Free energy of the three-state Potts antiferromagnet in a field on the square-centred square–octagon lattice

The infinite square-centred square–octagon lattice has sites A to E in each cell (x,y). The bonds are A–B, A–C, A–D, A–E(0,−1), B–C, B–D(−1,0), B–E, C–D, C–E, D–E and their translates, where a bare letter means cell 0. Each site has a colour a, b or c. δᵢⱼ is 1 for equal colours, uᵢ is 1 for colour a, and both are otherwise 0. The Boltzmann weight has a factor (1/3)^δᵢⱼ for each bond and (2/3)^uᵢ for each site. Z sums these weights on a box of N sites with free boundaries. Bound p = lim (ln Z)/N, which is −βf per site.

Bounds are rounded outwards (lower ones down, upper ones up). Gaps and percentages come from the printed numbers.

Label sublattices by x + y mod 2, and give the states a, b, c independent probabilities (7/27, 1/9, 17/27) on A₀, B₁, D₁ and E₀; (7/27, 17/27, 1/9) on A₁, B₀, D₀ and E₁; (7/19, 6/19, 6/19) on C. By Gibbs–Bogoliubov, p is at least any state's entropy plus its mean log weight, here 0.9275 + 0.5121 ln(1/3) + 0.2811 ln(2/3), so p ≥ 0.2509.

Order the sites by y, then x, then letter, and write the weight as a product of one factor W per site, which depends on that site and on a few earlier ones, its shield. Summing over the last site turns its W into a number R(shield), and so on backwards, so each site multiplies Z by between min R and max R. Moving a positive factor from some sites in one W to their translates in another leaves p unchanged, and can make R more even. Each site is numbered 0, and its shield 1, 2, … is the first k of its list, but always includes those before the semicolon, with which it interacts.
A: E(0,−1); D(−1,0), E(1,−1), E(−1,0), E(2,−1), E(3,−1)
B: A, D(−1,0); E(1,−1), E(−1,0), E(2,−1), E(−2,0)
C: B, A; E(1,−1), E(−1,0), E(2,−1), E(−2,0)
D: C, A; B, E(1,−1), E(2,−1), E(−1,0)
E: D, C, B; E(−1,0), E(−2,0), E(1,−1)
Shield states are listed up to exchanging b and c.

With nothing moved, only the sites that interact with site 0 matter.
A: W = (1/3)^δ₀₁ · (2/3)^u₀, so R(a) = 2/9 + 2 = 20/9, R(b) = 2/3 + 1/3 + 1 = 2.
B: W = (1/3)^(δ₀₁ + δ₀₂) · (2/3)^u₀, so R(aa) = 2/27 + 2 = 56/27, R(ab) = R(ba) = 2/9 + 1/3 + 1 = 14/9, R(bb) = 2/3 + 1/9 + 1 = 16/9, R(bc) = 2/3 + 2×1/3 = 4/3.
C: W = (1/3)^(δ₀₁ + δ₀₂) · (2/3)^u₀, so R(aa) = 2/27 + 2 = 56/27, R(ab) = R(ba) = 2/9 + 1/3 + 1 = 14/9, R(bb) = 2/3 + 1/9 + 1 = 16/9, R(bc) = 2/3 + 2×1/3 = 4/3.
D: W = (1/3)^(δ₀₁ + δ₀₂) · (2/3)^u₀, so R(aa) = 2/27 + 2 = 56/27, R(ab) = R(ba) = 2/9 + 1/3 + 1 = 14/9, R(bb) = 2/3 + 1/9 + 1 = 16/9, R(bc) = 2/3 + 2×1/3 = 4/3.
E: W = (1/3)^(δ₀₁ + δ₀₂ + δ₀₃) · (2/3)^u₀, so R(aaa) = 2/81 + 2 = 164/81, R(aab) = R(aba) = R(baa) = 2/27 + 1/3 + 1 = 38/27, R(abb) = R(bab) = R(bba) = 2/9 + 1/9 + 1 = 4/3, R(abc) = R(bac) = R(bca) = 2/9 + 2×1/3 = 8/9, R(bbb) = 2/3 + 1/27 + 1 = 46/27, R(bbc) = R(bcb) = R(bcc) = 2/3 + 1/9 + 1/3 = 10/9.
Hence 2 × 4/3 × 4/3 × 4/3 × 8/9 ≤ e^(5p) ≤ 20/9 × 56/27 × 56/27 × 56/27 × 164/81, and 0.287 ≤ p ≤ 0.739.

At k = 1, move factors from 1,2 of C to 0,1 of B; 1,2 of D to 0,2 of C; 1,2 of E to 0,1 of D; 1 of A to 0 of E; 2 of B to 0 of D; 1 of C to 0 of B; 2 of E to 0 of C and 1 of E to 0 of D.
A: W = (1/3)^δ₀₁ · (2/3)^u₀ · (8/9)^u₁, so R(a) = 16/81 + 2×8/9 = 160/81, R(b) = 2/3 + 1/3 + 1 = 2.
B: W = (1/3)^(δ₀₁ + δ₀₂) · (2/3)^u₀ · (5/4)^δ₀₁ · (6/7)^u₂ · (49/48)^u₀, so R(aa) = 0.081 + 2×0.857 = 1.795, R(ab) = 0.284 + 0.333 + 1 = 1.617, R(ba) = 0.1944 + 0.3571 + 0.8571 ≈ 1.409, R(bb) = 0.68056 + 0.13889 + 1 ≈ 1.819, R(bc) = 0.681 + 0.417 + 0.333 = 1.431.
C: W = (1/3)^(δ₀₁ + δ₀₂) · (2/3)^u₀ · (4/5)^δ₁₂ · (6/5)^δ₀₂ · (48/49)^u₁ · (9/8)^u₀, so R(aa) = 96/1225 + 2×192/245 = 288/175, R(ab) = 12/49 + 96/245 + 48/49 = 396/245, R(ba) = 3/10 + 1/3 + 1 = 49/30, R(bb) = 3/5 + 8/75 + 4/5 = 113/75, R(bc) = 3/4 + 1/3 + 2/5 = 89/60.
D: W = (1/3)^(δ₀₁ + δ₀₂) · (2/3)^u₀ · (5/6)^δ₁₂ · (7/5)^δ₀₁ · (7/6)^u₀ · (9/8)^u₀, so R(aa) = 49/432 + 2×5/6 = 769/432, R(ab) = 49/120 + 1/3 + 1 = 209/120, R(ba) = 7/24 + 7/15 + 1 = 211/120, R(bb) = 35/48 + 7/54 + 5/6 = 731/432, R(bc) = 7/8 + 7/15 + 1/3 = 67/40.
E: W = (1/3)^(δ₀₁ + δ₀₂ + δ₀₃) · (2/3)^u₀ · (5/7)^δ₁₂ · (9/8)^(u₀ − u₁ − u₂), so R(aaa) = 1.144, R(aab) = 0.0470 + 0.1881 + 0.5644 = 0.7995, R(aba) = R(baa) = 1.259, R(abb) = R(bab) = 1.210, R(abc) = R(bac) = 0.8148, R(bba) = 0.9722, R(bbb) = 0.536 + 0.026 + 0.714 = 1.276, R(bbc) = 0.8532, R(bca) = 0.9167, R(bcb) = R(bcc) = 1.194.
Hence, rounding outwards, 160/81 × 1.408 × 89/60 × 67/40 × 0.7995 ≤ e^(5p) ≤ 2 × 1.820 × 288/175 × 769/432 × 1.277, and 0.341 ≤ p ≤ 0.523.

Next, arbitrary moved factors are optimized for each side separately, the lower one by a local search. The upper bound is then the Markov entropy decomposition, which replaces the entropy per site by that of a site given its shield. Gaps are relative to Δ = p − 0.2310, the gain over uniformly random states, which is 0.208 at the midpoint of the best bounds.
k | shield states | p ≥ | p ≤ | gap/Δ | time
1 | 31 | 0.393 | 0.494 | 49% | 0.1 s
2 | 34 | 0.400 | 0.472 | 35% | 0.1 s
3 | 70 | 0.430 | 0.444 | 6.7% | 0.1 s
4 | 205 | 0.4387 | 0.4400 | 0.63% | 0.1 s
5 | 610 | 0.43906 | 0.43948 | 0.20% | 0.4 s
6 | 1,825 | 0.439196 | 0.439297 | 0.049% | 4 s

The Bethe approximation, 0.4679, lies 14% of Δ above the best upper bound. At k = 4, the upper bound is 0.739 with nothing moved, 0.6328 with one-site factors, 0.4478 with pairs and 0.4400 with triples, as with all factors.

The local distribution that attains the k = 6 upper bound has, uncertified, ⟨δᵢⱼ⟩ = 0.170 and ⟨uᵢ⟩ = 0.300, against 0.256 and 0.281 in the product state. With the weight (2/3)^(uᵢ) changed to w^(uᵢ), the bounds on p are these.
w | product state ≥ | k = 4 ≥ | k = 4 ≤
1/3 | 0.083 | 0.2500 | 0.2522
1/2 | 0.175 | 0.3556 | 0.3572
3/5 | 0.222 | 0.4075 | 0.4089
2/3 | 0.250 | 0.4387 | 0.4400
3/4 | 0.284 | 0.4747 | 0.4759
4/5 | 0.303 | 0.4949 | 0.4961
7/8 | 0.329 | 0.5234 | 0.5246